A correlation in the three-state Potts antiferromagnet on the honeycomb lattice

The infinite honeycomb lattice has sites A and B in each cell (x,y). The bonds are A–B, A–B(−1,0), A–B(0,−1) and their translates, where a bare letter means cell 0. Each site has one of the colours a, b, c, and δᵢⱼ is 1 for equal colours and 0 otherwise. The Boltzmann weight has a factor (1/2)^δᵢⱼ for each bond. Bound ⟨δᵢⱼ⟩ on sites A and B(−1,0), averaged over the lattice's symmetries, in any periodic Gibbs state.

Bounds are rounded outwards (lower ones down, upper ones up), and the gaps between them come from the printed numbers.

Averaging over lattice symmetries and permuting the colours keeps a state Gibbs. In a Gibbs state any finite set of free sites has Boltzmann probabilities given its boundary (the Dobrushin–Lanford–Ruelle equations), but the boundary's distribution is unknown. So any quantity's average lies between its least and greatest conditional mean, and terms that average to zero by symmetry may be added to it first. The tables give these conditional means, with one boundary state for each distinct row of means, and in each ⟨X⟩ is the wanted average.

Let site 0 = A be free, with the boundary 1 = B, 2 = B(−1,0), 3 = B(0,−1). Take X = (δ₀₁ + δ₀₂ + δ₀₃)/3.
boundary | odds a:b:c | X
aaa | 1:8:8 | 1/17
aab | 1:2:4 | 4/21
abc | 1:1:1 | 1/3
X is least at aaa, so ⟨X⟩ ≥ 1/17. X is greatest at abc, so ⟨X⟩ ≤ 1/3.

Let sites 0 = B(−1,0) and 1 = A be free, with the boundary 2 = A(−1,0), 3 = A(−1,1), 4 = B, 5 = B(0,−1). Take X = δ₀₁ and Y = (δ₀₂ + δ₀₃ + δ₁₄ + δ₁₅)/4. By symmetry ⟨X⟩ = ⟨Y⟩.
boundary | odds aa:ab:ac:ba:bb:bc:ca:cb:cc | X | Y | X − (1/6)(X − Y)
aaaa | 1:8:8:8:16:32:8:32:16 | 11/43 | 17/129 | 0.235
aaab | 1:2:4:8:4:16:8:8:8 | 13/59 | 45/236 | 0.215
aabb | 2:1:4:16:2:16:16:4:8 | 4/23 | 7/69 | 0.162
aabc | 1:1:1:8:2:4:8:4:2 | 5/31 | 5/31 | 5/31
abab | 1:2:4:2:1:4:4:4:4 | 3/13 | 7/26 | 37/156
abac | 1:4:2:2:2:2:4:8:2 | 5/27 | 13/54 | 0.194
X − (1/6)(X − Y) is least at aabc, so ⟨X⟩ ≥ 5/31. X − (1/6)(X − Y) is greatest at abab, so ⟨X⟩ ≤ 37/156.

Let sites 0 = B(0,−1), 1 = A(1,−1) and 2 = A be free, with the boundary 3 = A(0,−1), 4 = B(1,−1), 5 = B(1,−2), 6 = B, 7 = B(−1,0). Take X = (δ₀₁ + δ₀₂)/2, Y = δ₀₃ and V = (δ₀₃ + δ₁₄ + δ₁₅ + δ₂₆ + δ₂₇)/5. By symmetry ⟨X⟩ = ⟨Y⟩ and ⟨X⟩ = ⟨V⟩.
boundary | X | Y | V | X + (12/13)(X − Y) + (1/10)(X − V) | X + (3/5)(X − Y) − (1/30)(X − V)
aaaaa | 0.2246 | 0.2693 | 0.1500 | 0.191 | 0.195
aaaab | 106/483 | 17/69 | 0.200 | 0.197 | 0.203
aaabb | 0.2125 | 17/79 | 75/553 | 0.218 | 0.208
aaabc | 4/19 | 51/247 | 0.187 | 0.217 | 0.212
aabab | 15/73 | 49/219 | 0.247 | 0.184 | 0.196
aabac | 47/217 | 7/31 | 55/217 | 0.204 | 691/3255
aabbb | 97/504 | 7/36 | 0.182 | 0.192 | 0.191
aabbc | 11/56 | 3/16 | 33/140 | 0.201 | 0.203
aabcc | 103/498 | 49/249 | 78/415 | 0.218 | 0.212
abbbb | 101/583 | 98/583 | 0.115 | 0.184 | 0.174
abbbc | 46/259 | 6/37 | 31/185 | 0.193 | 0.187
abbcc | 55/287 | 7/41 | 0.121 | 0.218 | 0.202
abcbc | 5/29 | 9/58 | 63/290 | 239/1300 | 0.184
X + (12/13)(X − Y) + (1/10)(X − V) is least at abcbc, so ⟨X⟩ ≥ 239/1300. X + (3/5)(X − Y) − (1/30)(X − V) is greatest at aabac, so ⟨X⟩ ≤ 691/3255.

Using every such identity gives a linear program for the boundary states' probabilities. Each row below adds one set of free sites, which replaces any that it contains. Gaps are relative to |⟨δᵢⱼ⟩ − 1/3|, the distance from random states, which is 0.135 at the last row's midpoint.
region added | unknowns | ⟨δᵢⱼ⟩ ≥ | ⟨δᵢⱼ⟩ ≤ | gap | time
each single site | 3 | 0.058 | 0.334 | 204% | <0.01 s
B(−1,0), A | 8 | 0.161 | 0.237 | 56% | <0.01 s
B(0,−1), A(1,−1), A | 25 | 0.184 | 0.210 | 19% | 0.02 s
A, B, A(1,0), A(0,1) | 31 | 0.184 | 0.207 | 17% | 0.02 s
B(0,−1), A(1,−1), A, B, A(1,0) | 101 | 0.191 | 0.205 | 10% | 0.5 s
B(0,−1), A(1,−1), B(1,−1), A, B, A(1,0) | 53 | 0.191 | 0.205 | 10% | 0.2 s

In row 4, the range is [0.178, 0.211] from one region and its own symmetries alone, the same with identities between single sites and [0.184, 0.207] with those between pairs. The largest shifts, in total variation, that each neighbour alone can cause in a site's distribution sum to as much as 3×2/7 ≈ 0.857, so Dobrushin's criterion proves the Gibbs state unique. With the weight (1/2)^(δᵢⱼ) changed to w^(δᵢⱼ), row 4 gives [0.051, 0.117] at w = 1/5, [0.109, 0.155] at w = 1/3, [0.245, 0.253] at w = 2/3 and [0.284, 0.287] at w = 4/5.